Temple's inequality for a hindered plane rotor

(a) A plane rotor has H = −d²/dθ² + V with V = (1/2) cos θ + (1/2) cos 2θ + cos 3θ, on 2π-periodic functions and in units of its rotational constant. E₀ is its lowest energy among states odd in θ. Enclose E₀ from the mean and variance of H in simple states, with a proved bound on the next level.
(b) As in (a), with V = (1/2) cos θ + cos 2θ + cos 3θ.
(c) As in (a), with V = (1/2) cos θ + 2 cos 2θ + cos 3θ.

Bounds are rounded outwards (lower ones down, upper ones up), and energy variances are rounded up. Gaps and percentages come from the rounded numbers as printed.

(a) Writing ψ = f(θ) sin θ turns H into −∇² + V on f, where ∇²f = f″ + 2f′ cot θ, with weight sin²θ, and V gains the constant 1. With c = cos θ ∈ [−1, 1] and the constant 1 included, V = 4c³ + c² − 5c/2 + 1/2.

Let E₁ be the next level in this sector. Without V, level n is n(n + 2). Since
  V + 1/8 = 4c³ + c² − 5c/2 + 5/8 = 4(c − 3/8)²(c + 1) + (1/16)(1 − c) ≥ 0
min–max gives E₁ ≥ 3 − 1/8 = 23/8.

If E₁ ≥ ρ, then (H − E₀)(H − ρ) ≥ 0, so a state of mean energy η < ρ and variance σ² gives Temple's bounds η − σ²/(ρ − η) ≤ E₀ ≤ η. Take ρ = 23/8.

For f = 1, (H − 1/2)f = 4c³ + c² − 5c/2. Averaging over the normalized measure, ⟨cⁿ⁺²⟩/⟨cⁿ⟩ = (n + 1)/(n + 4) and odd moments vanish, so ⟨c²⟩ = 1/4, ⟨c⁴⟩ = 1/8 and ⟨c⁶⟩ = 5/64. Then
  (f, (H − 1/2)f) = ⟨4c³ + c² − 5c/2⟩ = 1/4
  ‖(H − 1/2)f‖² = ⟨16c⁶ + 8c⁵ − 19c⁴ − 5c³ + 25c²/4⟩ = 5/4 − 19/8 + 25/16 = 7/16
so η = 1/2 + 1/4 = 3/4 and σ² = 7/16 − (1/4)² = 3/8. Thus E₀ ≥ 3/4 − (3/8)/(23/8 − 3/4) = 39/68 > 0.57352.

For f = 1 + 9c/32 − c²/8 − c³/4, (H − 1)f = −c⁶ − 3c⁵/4 + 13c⁴/8 + 31c³/32 − 41c²/64 − 19c/64 − 1/4. With ⟨c⁸⟩ = 7/128, ⟨c¹⁰⟩ = 21/512 and ⟨c¹²⟩ = 33/1024 as well,
  ‖f‖² = ⟨c⁶/16 + c⁵/16 − c⁴/8 − 73c³/128 − 175c²/1024 + 9c/16 + 1⟩ = 5/1024 − 1/64 − 175/4096 + 1 = 3877/4096
  (f, (H − 1)f) = ⟨c⁹/4 + 5c⁸/16 − 19c⁷/32 − 53c⁶/32 − 65c⁵/256 + 2101c⁴/1024 + 1819c³/2048 − 1419c²/2048 − 47c/128 − 1/4⟩ = 35/2048 − 265/2048 + 2101/8192 − 1419/8192 − 1/4 = −1143/4096
  ‖(H − 1)f‖² = ⟨c¹² + 3c¹¹/2 − 43c¹⁰/16 − 35c⁹/8 + 79c⁸/32 + 301c⁷/64 − 203c⁶/1024 − 1875c⁵/1024 − 4003c⁴/4096 − 213c³/2048 + 1673c²/4096 + 19c/128 + 1/16⟩ = 33/1024 − 903/8192 + 553/4096 − 1015/65536 − 4003/32768 + 1673/16384 + 1/16 = 5503/65536
so η = 1 + (−1143/4096)/(3877/4096) = 2734/3877 and σ² = (5503/65536)/(3877/4096) − (1143/3877)² < 0.0018. Thus E₀ ≥ 2734/3877 − 0.0018/(23/8 − 2734/3877) > 0.70435.

So 0.70435 ≤ E₀ ≤ 0.70519, a gap of 0.047% of the height above the bottom of the well (1.79). Numerically (uncertified) E₀ ≈ 0.705111. On the same scale the lower bounds 0.57352 and 0.70435 miss it by 7.4% and 0.043%, and the upper bounds 0.75000 and 0.70519 by 2.5% and 0.0044%. Weinstein's η − σ, which is first order in σ, gives only E₀ ≥ 0.66275 for the last state.

(b) With c = cos θ ∈ [−1, 1] and the constant 1 included, V = 4c³ + 2c² − 5c/2.

Without V, level n is n(n + 2). Since
  V + 1/2 = 4c³ + 2c² − 5c/2 + 1/2 = (c − 1/3)²(4c + 53/12) + c²/4 + 1/108 ≥ 0
min–max gives E₁ ≥ 3 − 1/2 = 5/2.

Take ρ = 5/2.

For f = 1, Hf = 4c³ + 2c² − 5c/2. Averaging over the normalized measure, ⟨cⁿ⁺²⟩/⟨cⁿ⟩ = (n + 1)/(n + 4) and odd moments vanish, so ⟨c²⟩ = 1/4, ⟨c⁴⟩ = 1/8 and ⟨c⁶⟩ = 5/64. Then
  (f, Hf) = ⟨4c³ + 2c² − 5c/2⟩ = 1/2
  ‖Hf‖² = ⟨16c⁶ + 16c⁵ − 16c⁴ − 10c³ + 25c²/4⟩ = 5/4 − 2 + 25/16 = 13/16
so η = 1/2 and σ² = 13/16 − (1/2)² = 9/16. Thus E₀ ≥ 1/2 − (9/16)/(5/2 − 1/2) = 7/32 > 0.218.

For f = 1 − c²/3, Hf = −4c⁵/3 − 2c⁴/3 + 29c³/6 − 2c²/3 − 5c/2 + 2/3. With ⟨c⁸⟩ = 7/128 and ⟨c¹⁰⟩ = 21/512 as well,
  ‖f‖² = ⟨c⁴/9 − 2c²/3 + 1⟩ = 1/72 − 1/6 + 1 = 61/72
  (f, Hf) = ⟨4c⁷/9 + 2c⁶/9 − 53c⁵/18 − 4c⁴/9 + 17c³/3 − 8c²/9 − 5c/2 + 2/3⟩ = 5/288 − 1/18 − 2/9 + 2/3 = 13/32
  ‖Hf‖² = ⟨16c¹⁰/9 + 16c⁹/9 − 112c⁸/9 − 14c⁷/3 + 371c⁶/12 − 44c⁵/9 − 443c⁴/18 + 88c³/9 + 193c²/36 − 10c/3 + 4/9⟩ = 7/96 − 49/72 + 1855/768 − 443/144 + 193/144 + 4/9 = 1189/2304
so η = (13/32)/(61/72) = 117/244 and σ² = (1189/2304)/(61/72) − (117/244)² < 0.38. Thus E₀ ≥ 117/244 − 0.38/(5/2 − 117/244) > 0.291.

So 0.291 ≤ E₀ ≤ 0.480, a gap of 9.9% of the height above the bottom of the well (1.90). Numerically (uncertified) E₀ ≈ 0.4335. On the same scale the lower bounds 0.218 and 0.291 miss it by 11% and 7.5%, and the upper bounds 0.500 and 0.480 by 3.5% and 2.4%. Weinstein's η − σ, which is first order in σ, gives only E₀ ≥ −0.137 for the last state.

(c) With c = cos θ ∈ [−1, 1] and the constant 1 included, V = 4c³ + 4c² − 5c/2 − 1.

Without V, level n is n(n + 2). Since
  V + 4/3 = 4c³ + 4c² − 5c/2 + 1/3 = (c − 1/4)²(4c + 5) + (c − 1/8)² + 1/192 ≥ 0
min–max gives E₁ ≥ 3 − 4/3 = 5/3.

Take ρ = 5/3.

For f = 1, (H + 1)f = 4c³ + 4c² − 5c/2. Averaging over the normalized measure, ⟨cⁿ⁺²⟩/⟨cⁿ⟩ = (n + 1)/(n + 4) and odd moments vanish, so ⟨c²⟩ = 1/4, ⟨c⁴⟩ = 1/8 and ⟨c⁶⟩ = 5/64. Then
  (f, (H + 1)f) = ⟨4c³ + 4c² − 5c/2⟩ = 1
  ‖(H + 1)f‖² = ⟨16c⁶ + 32c⁵ − 4c⁴ − 20c³ + 25c²/4⟩ = 5/4 − 1/2 + 25/16 = 37/16
so η = −1 + 1 = 0 and σ² = 37/16 − 1² = 21/16. Thus E₀ ≥ −(21/16)/(5/3) = −63/80 = −0.7875.

For f = 1 − c²/2, Hf = −2c⁵ − 2c⁴ + 21c³/4 + c²/2 − 5c/2. With ⟨c⁸⟩ = 7/128 and ⟨c¹⁰⟩ = 21/512 as well,
  ‖f‖² = ⟨c⁴/4 − c² + 1⟩ = 1/32 − 1/4 + 1 = 25/32
  (f, Hf) = ⟨c⁷ + c⁶ − 37c⁵/8 − 9c⁴/4 + 13c³/2 + c²/2 − 5c/2⟩ = 5/64 − 9/32 + 1/8 = −5/64
  ‖Hf‖² = ⟨4c¹⁰ + 8c⁹ − 17c⁸ − 23c⁷ + 569c⁶/16 + 61c⁵/4 − 26c⁴ − 5c³/2 + 25c²/4⟩ = 21/128 − 119/128 + 2845/1024 − 13/4 + 25/16 = 333/1024
so η = (−5/64)/(25/32) = −1/10 and σ² = (333/1024)/(25/32) − (1/10)² = 13/32. Thus E₀ ≥ −1/10 − (13/32)/(5/3 + 1/10) = −1399/4240 > −0.3300.

For f = 1 + c/4 − 3c²/8 − c³/4, Hf = −c⁶ − 5c⁵/2 + c⁴/8 + 39c³/16 + 3c²/4 − c/2 − 1/4. With ⟨c¹²⟩ = 33/1024 as well,
  ‖f‖² = ⟨c⁶/16 + 3c⁵/16 + c⁴/64 − 11c³/16 − 11c²/16 + c/2 + 1⟩ = 5/1024 + 1/512 − 11/64 + 1 = 855/1024
  (f, Hf) = ⟨c⁹/4 + c⁸ + 21c⁷/32 − 73c⁶/32 − 457c⁵/128 + 37c⁴/64 + 23c³/8 + 23c²/32 − 9c/16 − 1/4⟩ = 7/128 − 365/2048 + 37/512 + 23/128 − 1/4 = −249/2048
  ‖Hf‖² = ⟨c¹² + 5c¹¹ + 6c¹⁰ − 11c⁹/2 − 875c⁸/64 − 137c⁷/64 + 2337c⁶/256 + 153c⁵/32 − 31c⁴/16 − 63c³/32 − c²/8 + c/4 + 1/16⟩ = 33/1024 + 63/256 − 6125/8192 + 11685/16384 − 31/128 − 1/32 + 1/16 = 539/16384
so η = (−249/2048)/(855/1024) = −83/570 and σ² = (539/16384)/(855/1024) − (83/570)² < 0.0182. Thus E₀ ≥ −83/570 − 0.0182/(5/3 + 83/570) > −0.1557.

So −0.1557 ≤ E₀ ≤ −0.1456, a gap of 0.47% of the height above the bottom of the well (2.17). Numerically (uncertified) E₀ ≈ −0.14668. On the same scale the lower bounds −0.7875, −0.3300 and −0.1557 miss it by 30%, 8.4% and 0.42%, and the upper bounds 0.0000, −0.1000 and −0.1456 by 6.8%, 2.2% and 0.050%. Weinstein's η − σ, which is first order in σ, gives only E₀ ≥ −0.2806 for the last state.